Completing the square for BeHe₂H₂⁹⁺ as a piece of the body-centred cubic lattice

Nuclei 1–5, of charges 2, 1, 4, 1, 2, are fixed at (0,0,1), (1,1,0), (2,2,1), (3,3,2) and (4,2,3), in units of 0.8/√3. An electron in ℝ³, at distances r₁, …, r₅ from them, has H = −½Δ − 2/r₁ − 1/r₂ − 4/r₃ − 1/r₄ − 2/r₅ in atomic units. We bound its ground energy E from below by an inequality that holds point by point.

Bounds are rounded outwards (lower ones down, upper ones up). Gaps, and the percentages of them closed, come from the printed numbers.

For any real vector field F, ‖∇ψ + Fψ‖² ≥ 0 shows that E is at least the infimum of W = V + ½div F − ½|F|², V being H's potential. With unit vectors uᵢ pointing away from the nuclei, div uᵢ = 2/rᵢ. So F = 2u₁ + u₂ + 4u₃ + u₄ + 2u₅ cancels V exactly, but reaches |F| = 10 far away and proves only E ≥ −50.

The point group C₂ makes the sites within {1,5} and {2,4} equivalent. The distances are
site | to 1 | to 2 | to 3 | to 4 | to 5
1 | 0 | 0.8 | 1.31 | 2.01 | 2.26
2 | 0.8 | 0 | 0.8 | 1.6 | 2.01
3 | 1.31 | 0.8 | 0 | 0.8 | 1.31

Keep those cusps but let F = Σ fᵢuᵢ weaken with tᵢ = rᵢ/(rᵢ + 1.2). Then V + ½div F = Σ [(fᵢ − Zᵢ)/rᵢ + ½uᵢ·∇fᵢ], Zᵢ being the charges. Tuning the coefficients, and then searching among round ones nearby, gives
f₁ = 2 − 4.5t₁ − 1.5t₁² + 3.5t₁t₂ + 0.5t₁t₃ − 4t₁t₄ + 3.5t₁t₅,
f₂ = 1 − 6.5t₂ − 14.5t₂² + 1.5t₂t₁ + 2.5t₂t₃ + 2.5t₂t₄ − 2.5t₂t₅,
f₃ = 4 − 2t₃ + 6t₃² + 6.5t₃(t₁+t₅) + 8.5t₃(t₂+t₄),
and the others by symmetry. Far away every t is 1, so Σ fᵢ = 2×(−0.5) + 2×(−16) + 38 = 5 and W = −12.5. At some nearer points, in floating point, with W from the two rounded columns before it:
point | all tᵢ | all fᵢ | V + ½div F | ½F² | W
centroid | 0.50 0.41 0.18 0.41 0.50 | 0.19 −3.74 6.25 −3.74 0.19 | −6.903 | 7.218 | −14.121
midway 1–2 | 0.25 0.25 0.46 0.60 0.64 | 1.02 −1.18 10.25 −6.79 −0.08 | −9.910 | 2.184 | −12.094
midway 2–3 | 0.46 0.25 0.25 0.50 0.58 | 0.10 −1.25 7.15 −5.39 0.32 | −7.972 | 5.259 | −13.231
midway 1–3 | 0.35 0.28 0.35 0.54 0.59 | 0.61 −1.57 8.64 −5.80 0.10 | −9.130 | 3.541 | −12.671
midway 1–4 | 0.46 0.39 0.25 0.46 0.53 | 0.33 −3.30 7.28 −4.41 0.12 | −7.220 | 6.499 | −13.719
At a nucleus W stays finite, but can depend on the direction of approach: −12.65 ± 0.99 at 1, −12.16 ± 1.91 at 2 and −13.68 ± 0.27 at 3. The lowest value that a search finds is −14.193, at the distances 0.78, 0.070, 0.86, 1.7, 2.1 from the nuclei. Points prove nothing between them, so interval arithmetic covers space, up to symmetry, with about 500000 boxes, and proves W ≥ −14.2 in all of them and beyond. Hence E ≥ −14.2.

W is concave in the coefficients, so tuning them is a convex problem. The proved floors below come from unrounded coefficients, tuned with a penalty on their size and a margin far away to spare boxes; the last column is the optimum without those, on sample points and uncertified. If ten million boxes give no proof, the penalty is raised, and the table counts only the last try. Gaps are measured from the top of −13.66 ≤ E ≤ −13.47, which 11 Sturmian shells give in 1.5 s.
terms in fᵢ | coefficients | E ≥ | gap/(−E) | boxes | time | optimum
tᵢ | 3 | −16.9 | 25% | 7000 | 0.3 s | −16.6
up to tᵢ² | 6 | −15.7 | 17% | 40000 | 0.3 s | −15.6
up to tᵢ⁴ | 12 | −14.42 | 7.1% | 500000 | 1.2 s | −13.99
up to tᵢ², tᵢtⱼ | 16 | −13.98 | 3.8% | 2000000 | 8.8 s | −13.94
up to tᵢ³, tᵢtⱼ | 19 | −13.81 | 2.5% | 3000000 | 10 s | −13.79
up to tᵢ⁴, tᵢtⱼ, tᵢ²tⱼ, tᵢtⱼ² | 42 | −13.631 | 1.2% | 3000000 | 14 s | −13.603

From the optimum −15.6, two more powers of tᵢ close 76% of the gap, and the products tᵢtⱼ instead close 78%. Leaving out one product and its symmetric partners lowers the optimum −13.94 to −14.04 for t₂t₃ (0.8 apart), but widens the fourth row's optimal gap by under a fifth for t₁t₂ (0.8 apart), t₁t₃ (1.31 apart), t₁t₄ (2.01 apart), t₁t₅ (2.26 apart) or t₂t₄ (1.6 apart).